The order of the low levels of He₃H⁵⁺ (line with spacings R, 2R/3 and R, R = 1.25 bohr)

Two electrons move in the continuum around fixed nuclei: He(1), He(2), H and He(3) lie on a line in that order, with spacings R, 2R/3 and R, where R = 1.25. In atomic units Ĥ = h₁ + h₂ + 1/r₁₂, with h = −∇²/2 − 2/r_He(1) − 2/r_He(2) − 1/r_H − 2/r_He(3). Energies omit the nuclear repulsion, 2/0.8333 + 2/1.25 + 4/1.25 + 2/2.0833 + 4/2.0833 + 4/3.3333 ≈ 11.280. The point group is C∞v, of whose rotations about the z axis only multiples of 45° are used to sort the states. Levels are numbered 1¹Σ⁺, 2¹Σ⁺, … in each sector. How much of their order can be proved?

Bounds are rounded outwards (lower ones down, upper ones up). Gaps come from the printed numbers.

The states of h below −1.25 are counted by the eigenvalues above 1 of its Birman–Schwinger kernel. Expanding that in 2024 Sturmians, with a bound on the rest, shows that eigenvalue number 26 is at most 0.982, so there are only 25: 9×σ + 5×π + 2×δ + φ. Gaussian orbitals |i⟩ approximate those, and δ + 5×σ + 3×π more allow for correlation. Bounds on their residuals prove h ≥ Σ eᵢ|i⟩⟨i| − 1.25(1 − P), where P projects on all 38. These are the main ones used below, with their radius about the centre of charge, their mean inverse distance from each kind of centre (which shows where they sit) and their e:

orbital | √⟨r²⟩ | ⟨1/r_He(1)⟩ | ⟨1/r_He(2)⟩ | ⟨1/r_H⟩ | ⟨1/r_He(3)⟩ | e
1σ | 0.914 | 0.91 | 2.00 | 1.21 | 0.51 | −5.795
2σ | 1.57 | 1.05 | 0.75 | 0.98 | 1.14 | −4.641
3σ | 1.71 | 1.20 | 0.90 | 0.75 | 1.18 | −4.160
1π | 1.54 | 0.59 | 0.84 | 0.76 | 0.48 | −3.067
4σ | 1.7 | 0.66 | 1.02 | 1.05 | 0.94 | −2.820

Without repulsion a configuration has its bare energy, the sum of its e. A state with an electron outside P is only known to lie above −5.795 − 1.25 = −7.045, a ceiling on every bound from these orbitals. Bazley's projection restores part of the repulsion: by Cauchy–Schwarz, 1/r₁₂ is at least the operator that is (Q r₁₂ Q)⁻¹ on a set Q of configurations and 0 elsewhere, so that replacement lowers every level. Here Q holds all 1444 products, and the true Ĥ in the same space gives upper bounds (19 s). Each gap is relative to the level's distance below the one-electron ion at −5.786.

level | leading configuration (uncertified) | its bare energy | lower | upper | gap
1¹Σ⁺ | (1σ)² 93% | −5.795 − 5.795 = −11.590 | −10.514 | −10.444 | 1.5%
1³Σ⁺ | 1σ 2σ 96% | −5.795 − 4.641 = −10.436 | −9.866 | −9.848 | 0.44%
2¹Σ⁺ | 1σ 2σ 87% | −5.795 − 4.641 = −10.436 | −9.701 | −9.668 | 0.85%
2³Σ⁺ | 1σ 3σ 97% | −5.795 − 4.160 = −9.955 | −9.350 | −9.326 | 0.68%
3¹Σ⁺ | 1σ 3σ 75% | −5.795 − 4.160 = −9.955 | −9.140 | −9.067 | 2.2%
4¹Σ⁺ | (2σ)² 78% | −4.641 − 4.641 = −9.282 | −8.583 | −8.540 | 1.6%
3³Σ⁺ | 2σ 3σ 98% | −4.641 − 4.160 = −8.801 | −8.374 | −8.357 | 0.66%
1³Π | 1σ 1π 97% | −5.795 − 3.067 = −8.862 | −8.221 | −8.202 | 0.79%
1¹Π | 1σ 1π 93% | −5.795 − 3.067 = −8.862 | −8.129 | −8.093 | 1.6%
4³Σ⁺ | 1σ 4σ 96% | −5.795 − 2.820 = −8.615 | −7.990 | −7.958 | 1.5%
5¹Σ⁺ | 1σ 4σ 46% | −5.795 − 2.820 = −8.615 | −7.929 | −7.852 | 3.7%

The same calculation puts every other level at −7.753 or above, so exactly 5·1 + 1·2 + 4·3 + 1·6 = 25 states lie lower, counting each level's spin and spatial degeneracy. The proved order is 1¹Σ⁺ < 1³Σ⁺ < 2¹Σ⁺ < 2³Σ⁺ < 3¹Σ⁺ < 4¹Σ⁺ < 3³Σ⁺ < 1³Π < 1¹Π < 4³Σ⁺ < 5¹Σ⁺. Repulsion puts 3³Σ⁺ below 1¹Π, although 2σ 3σ starts 0.061 above 1σ 1π.

Separate Temple–Lehmann bounds with correlated Gaussians narrow 1¹Σ⁺ to [−10.449718, −10.449350], 1³Σ⁺ to [−9.850011, −9.849468] and 1³Π to [−8.20483, −8.20356].

Where one configuration makes up at least half of both a triplet and a singlet of the same symmetry, the best of these enclosures test Hund's rule. The means are those of the pure configuration in each spin:

configuration | levels | ⟨r₁₂⟩ | ⟨1/r₁₂⟩ | singlet − triplet | lower level
1σ 2σ | 1³Σ⁺, 2¹Σ⁺ | 1.91, 1.50 | 0.609, 0.885 | [0.148468, 0.182011] | triplet
1σ 3σ | 2³Σ⁺, 3¹Σ⁺ | 1.85, 1.71 | 0.619, 0.893 | [0.186, 0.283] | triplet
1σ 1π | 1³Π, 1¹Π | 1.71, 1.52 | 0.686, 0.852 | [0.07456, 0.11183] | triplet